Energy bounds for the spin-½ Heisenberg–XX chain with bonds from the substitution A → AAB, B → AA

An infinite chain has spins Sₙ of length ½ (ħ = 1). A bond of type A adds 0.5 Sₙ·Sₙ₊₁ to H, and one of type B adds SˣₙSˣₙ₊₁ + SʸₙSʸₙ₊₁. The letters are those of the infinite word that A → AAB, B → AA generates. Bound the ground-state energy per site, e.

Bounds are rounded outwards (lower ones down, upper ones up). Gaps come from the printed bounds.

The word begins AABAABAAAABAABAAAABAABAA. The letter counts transform by [[2, 2], [1, 0]], with leading eigenvalue 1 + √3, so A and B have frequencies −1 + √3 and 2 − √3. Counting longer words in the substituted ones gives theirs likewise. Share each term equally among the windows of three spins that hold it. H is the sum of the windows' operators, so e is at least the mean of their lowest levels.

bonds | frequency | operator | lowest level
AA | −3 + 2√3 | 0.25 S₁·S₂ + 0.25 S₂·S₃ | −0.25
AB | 2 − √3 | 0.25 S₁·S₂ + 0.5 (Sˣ₂Sˣ₃ + Sʸ₂Sʸ₃) | −0.3004
BA | 2 − √3 | 0.5 (Sˣ₁Sˣ₂ + Sʸ₁Sʸ₂) + 0.25 S₂·S₃ | −0.3004

So e ≥ −0.2771.

On five spins equal shares give −0.2670. Shares may depend on the word, if they still add up along the chain. These optimized and rounded ones do better:

bonds | frequency | operator | lowest level
AAAA | (−5 + 3√3)/2 | 0.08 S₁·S₂ + 0.16 S₂·S₃ + 0.18 S₃·S₄ + 0.08 S₄·S₅ | −0.2341
AAAB | (−5 + 3√3)/2 | 0.08 S₁·S₂ + 0.16 S₂·S₃ + 0.14 S₃·S₄ + 0.12 (Sˣ₄Sˣ₅ + Sʸ₄Sʸ₅) | −0.2165
AABA | 2 − √3 | 0.08 S₁·S₂ + 0.18 S₂·S₃ + 0.38 (Sˣ₃Sˣ₄ + Sʸ₃Sʸ₄) + 0.1 S₄·S₅ | −0.2930
ABAA | 2 − √3 | 0.1 S₁·S₂ + 0.38 (Sˣ₂Sˣ₃ + Sʸ₂Sʸ₃) + 0.18 S₃·S₄ + 0.08 S₄·S₅ | −0.2930
BAAA | (−5 + 3√3)/2 | 0.12 (Sˣ₁Sˣ₂ + Sʸ₁Sʸ₂) + 0.14 S₂·S₃ + 0.18 S₃·S₄ + 0.08 S₄·S₅ | −0.2271
BAAB | (9 − 5√3)/2 | 0.12 (Sˣ₁Sˣ₂ + Sʸ₁Sʸ₂) + 0.14 S₂·S₃ + 0.14 S₃·S₄ + 0.12 (Sˣ₄Sˣ₅ + Sʸ₄Sʸ₅) | −0.2086

So e ≥ −0.2590.

From above, cut the chain into blocks in symmetrized ground states, so that cut bonds average to zero. For example, open blocks have ground energies −0.375 for A, −0.500 for B, −0.808 for AAA, −0.925 for AAB and −0.873 for ABA. Optimized cuts give e ≤ −0.204 for blocks of up to 2 spins, −0.225 for 4, −0.231 for 6, −0.235 for 8, −0.236 for 10, −0.238 for 12 and −0.239 for 14. With up to six, the main blocks are BAABA (29% of the spins), ABAAA (29%) and ABAAB (22%). After 7 substitutions A and B become blocks of 1224 and 896 spins that tile the chain with the frequencies of A and B. On them, matrix-product states of bond dimension 16 have energies of at most −300.60 and −220.06, so the mean energy over the mean length gives e ≤ −0.2455.

In the optimized lower bounds below, each window may pass to the next any operator on their common spins, which can beat the shares printed above. A gap is the distance to −0.2455, as a fraction of |e| ≈ 0.2455.

spins | words | equal shares | gap | optimized | gap | time
3 | 3 | −0.2771 | 13% | −0.2771 | 13% | 0.1 s
4 | 4 | −0.297 | 21% | −0.276 | 12% | 0.2 s
5 | 6 | −0.2670 | 8.8% | −0.259 | 5.5% | 0.4 s
6 | 7 | −0.276 | 12% | −0.258 | 5.1% | 1 s
7 | 8 | −0.262 | 6.7% | −0.2524 | 2.8% | 11 s

Hence −0.2524 ≤ e ≤ −0.2455. The lower bound comes from the optimized windows of seven spins in this table, by a separate certificate that is not printed.